Young-diagram inequalities for the SU(4) strip of corner-sharing triangles with pendant sites

For each n ∈ ℤ, the sites aₙ, bₙ and cₙ have four states (colours), P swaps two sites, and

H = Σₙ [−2 [P(aₙ, bₙ) + P(bₙ, aₙ₊₁)] + 2 P(aₙ, aₙ₊₁) + 3 P(bₙ, cₙ)].

Bound the ground-state energy per cell, e, in exact rationals.

Bounds and percentage ranges are rounded outwards (lower ends down, upper ends up). The gap and percentages come from the printed bounds.

Averaged over n, let x = ⟨P(aₙ, bₙ) + P(bₙ, aₙ₊₁)⟩/2, y = ⟨P(aₙ, aₙ₊₁)⟩ and z = ⟨P(bₙ, cₙ)⟩, so that e = −4x + 2y + 3z. A block here is two groups of sites, with one coupling inside each and one between them. The sum P(A) of all swaps in a group equals Σ(column − row) over the boxes of its Young diagram, which has at most four rows and is written by row lengths. The swaps across are P(A; B) = P(A ∪ B) − P(A) − P(B), and α⊗β → γ gives the diagrams of A, B and A ∪ B. A block's lowest level, averaged over its images under the lattice's symmetries, is a linear inequality on the means, and a linear program combines these.

Single bonds give x ≤ 1, y ≥ −1 and z ≥ −1, so e ≥ −4 − 2 − 3 = −9.

Blocks of three sites:
- −2P(a₁, a₂; b₁) + P(a₁, a₂) is least for [11]⊗[1] → [21], at −2(0 + 1) + (−1) = −3, tied with [2]⊗[1] → [3], so −4x + y ≥ −3 (the last optimum had −5).
Then e = (−4x + y) + y + 3z ≥ −3 − 1 − 3 = −7. An optimal point is x = 1/2, y = −1, z = −1. Such blocks of four, five or six gain nothing in x, y and z alone.

All two-group blocks of up to six among seven consecutive sites (ordered a₁, b₁, c₁, a₂, …), with 13 unknowns, stay at −7.

From above, take products of antisymmetrized blocks. A swap is −1 inside one, and between blocks its mean is the chance of equal colours. Periods of 1, 2, 3 and 4 cells were searched.
- Single sites, repeated every cell: give colour 1 to a₁, b₁ and colour 2 to c₁. Then x = 1, y = 1 and z = 0, so e ≤ −2.
- Pairs, repeated every two cells: antisymmetrize a₁a₂ in colours {1, 2}, b₁c₁ in colours {1, 2} and b₂c₂ in colours {1, 2}. Then x = 1/2, y = (−1 + 1/2)/2 = −1/4 and z = −1, so e ≤ −11/2 = −5.5.
- Up to four sites: nothing lower was found.

Numerically, weighted clusters of 8 sites certify e ≥ −6.694 (2 s for the best cluster tried), and a matrix-product state of bond dimension 32 certifies e ≤ −6.312 (6 s). The gap between the rational bounds −7 and −11/2 is 1.50, about 23% of the best upper bound's depth below the infinite-temperature energy of 0.25. By the numerical bounds, the rational lower bound's own error is 20 to 46% of that gap.

The matrix-product state has x = 0.496, y = −0.697 and z = −0.978 (uncertified).